Weighted clusters for the transverse-field Ising ferromagnet on a bond-depleted square lattice, J = (−1, −1, −1), h = 2

Spins 1/2 with Pauli matrices X, Y, Z sit on an infinite square lattice with 1/4 of its bonds removed. Its 2D cell has four sites (A, B1, B2, C), and B1(1,0) is B1 shifted by (1,0) cells. Each cell's six bonds form three symmetry classes:
class 1, J₁ = −1: A–B1, A–B2 (making three-site paths)
class 2, J₂ = −1: B1–C, B2–C (making three-site paths)
class 3, J₃ = −1: A–B1(1,0), A–B2(0,1) (making three-site paths)
H = Σ J ZᵢZⱼ − h Σ Xᵢ counts each bond once, with h = 2. Bound the ground-state energy per site, e.

Bounds are rounded outwards (lower ones down, upper ones up). Gaps and percentages come from the printed numbers.

Let z₁, z₂, z₃ be the means of ⟨ZZ⟩ over each class and x(A), x(B), x(C) those of ⟨X⟩ over each letter's sites. Then e = −0.5 z₁ − 0.5 z₂ − 0.5 z₃ − 0.5 x(A) − x(B) − 0.5 x(C). A site's X term anticommutes with its half of its bonds, of norm 2 at an A site, 1.5 at a B site and 1 at a C site. Their squares add, so e ≥ −(1/4)√(2² + 2²) − (1/2)√(2² + 1.5²) − (1/4)√(2² + 1²) ≥ −2.5162.

Any state bounds e from above. These repeat a unit along the given cell vectors, perhaps with commuting or disjoint gates on top, so that interval arithmetic can evaluate them on the infinite lattice.
optimized unit | repeated by | e ≤
four unentangled spins | (1,0) (0,1) | −2.1878
four spins with 6 commuting gates exp(−iθSᶻSᶻ), one a bond, in local axes | (1,0) (0,1) | −2.2215
one 16-site cluster | (2,0) (0,2) | −2.2204
one 16-site cluster joined by three 4-site gates | (2,0) (0,2) | −2.2276

For Anderson's cluster bound, spread one cell's total couplings, −2 for z₁, −2 for z₂, −2 for z₃, −2 for x(A), −4 for x(B) and −2 for x(C), over the matching terms in a cluster, to make an operator W. Averaged over its symmetry copies, ⟨W⟩ = 4e in the ground state, so e ≥ λ/4 for its lowest eigenvalue λ. The weights can be tuned, and other terms added with weights that cancel over equivalent places, since neither changes that average. These are four of 34 clusters tried with tuned weights, each the best trade-off of bound and simplicity in its size range, except IV, picked as a weaker contrast:
I, B1 with its three neighbours and two further sites: B1, A(−1,0), A, C, B2, B2(0,1)
II, A with its four neighbours and three further sites: A, B1, B2, C, B1(1,0), B2(0,1), A(−1,0), A(0,−1)
III, A with its four neighbours and six further sites: A, B1, B2, B1(1,0), B2(0,1), C(1,0), C(0,1), A(1,0), A(0,1), B1(0,1), B2(1,0)
IV, an octagon with two of its nine neighbours and one further site: A, B1, A(−1,0), B2(−1,1), A(−1,1), B1(0,1), C(0,1), B2(0,1), B1(−1,0), B2(−1,0), C(−1,0)

The table has certified lower bounds on e, with the number of free weights in brackets. The gap is from a row's best bound to the best trial state's energy, relative to that energy's magnitude, 2.2276.
cluster | sites | bonds by class | equal weights | tuned weights | added pair terms | added three-site terms | gap | seconds
I | 6 | 2+2+2 | −2.3333 | −2.2827 (6) | −2.2802 (12) | −2.2801 (23) | 2.4% | 0.2
II | 8 | 2+2+4 | −2.3758 | −2.2590 (3) | −2.2577 (5) | none free | 1.4% | 0.2
III | 11 | 6+4+2 | −2.3607 | −2.2537 (6) | −2.2512 (15) | not run | 1.1% | 1
IV | 11 | 4+4+4 | −2.2944 | −2.2733 (7) | −2.2689 (19) | not run | 1.9% | 1
On III, tuned weights close 80% of the gap from −2.3607 and added pair terms 1.9%. The 8 sites of II beat the 11 of IV by 0.0112.

Number the sites of II from 1 to 8. Each row's terms share its weight evenly.
for | terms | equal weight | mean in a ground state of that W | tuned weight
z₁ | 1–2, 1–3 | −2 | 0.728 | −2
z₂ | 2–4, 3–4 | −2 | 0.532 | −2
z₃ | 1–5, 1–6 | −1 | 0.374 | −1
z₃ | 2–7, 3–8 | −1 | 0.429 | −1
x(A) | 1 | −2/3 | 0.498 | −1.7
x(A) | 7, 8 | −4/3 | 0.889 | −0.3
x(B) | 2, 3 | −2 | 0.611 | −3.4
x(B) | 5, 6 | −2 | 0.924 | −0.6
x(C) | 4 | −2 | 0.797 | −2
Equal weights let x(B) be 0.611 on site 2 but 0.924 on the equivalent site 5. Tuning gives these two terms the weights −1.7 and −0.30, and both means become 0.783 in a mixture of the tuned W's lowest states. With these rounded weights, interval Cholesky factorization proves W ≥ −9.0369, so e ≥ −2.2593. The table's −2.2590 comes from a separate certificate, with the weights tuned to seven decimals.

That optimum still tells apart operators that the lattice makes equivalent. Added terms equalize the set below, the best of up to four tried, using one of the two further free weights.
added terms | mean beforehand | weight
Y₁Y₅, Y₁Y₆ | −0.149 | 0.37
Y₂Y₇, Y₃Y₈ | −0.174 | −0.37
The nine earlier weights are now −2, −2, −0.35, −1.65, −1.41, −0.59, −3.91, −0.09, −2. With this rounding, W ≥ −9.0313, so e ≥ −2.2579, a gain of 0.0014. The table's −2.2577 comes from a separate certificate, with all five free weights tuned to seven decimals.

The best lower bound is the table's entry for III with added pair terms, whose certificate isn't printed. So −2.2512 ≤ e ≤ −2.2276, which is 0.0398 to 0.0634 below the unentangled state's −2.1878. Quantum Monte Carlo on 1024 sites at temperature 1/10 gives an uncertified −2.2285 ± 0.0005, 96% of the way from the lower bound to the upper.
uncertified mean | optimum of cluster III | best trial state | difference × coefficient in e
z₁ | 0.4818 | 0.5218 | −0.0200
z₂ | 0.3998 | 0.4227 | −0.0115
z₃ | 0.4636 | 0.5129 | −0.0247
x(A) | 0.7224 | 0.6628 | 0.0298
x(B) | 0.7867 | 0.7449 | 0.0418
x(C) | 0.8613 | 0.8453 | 0.0080
The last column adds up to 0.0234, which differs from cluster III's gap of 0.0236 owing to rounding.

Retuning cluster III, without added terms, at other values of h gives these bounds, beside some of its uncertified means:
h | e ≥ | x(A) | x(B) | x(C)
0.5 | −1.5444 | 0.13 | 0.17 | 0.25
1 | −1.6792 | 0.27 | 0.35 | 0.48
1.5 | −1.9106 | 0.46 | 0.56 | 0.70
2.5 | −2.6804 | 0.87 | 0.90 | 0.93
3 | −3.1417 | 0.92 | 0.94 | 0.96
4 | −4.1007 | 0.96 | 0.97 | 0.98
Used as a trial state at another h, the original ground state has energy e + (−0.25 x(A) − 0.5 x(B) − 0.25 x(C))(h − 2), which can't be below that row's bound. Since e ≤ −2.2276, h = 2.5 gives 0.25 x(A) + 0.5 x(B) + 0.25 x(C) ≤ (−2.6804 + 2.2276)/(−0.5) ≤ 0.906 and h = 1.5 gives 0.25 x(A) + 0.5 x(B) + 0.25 x(C) ≥ (−1.9106 + 2.2276)/0.5 ≥ 0.634.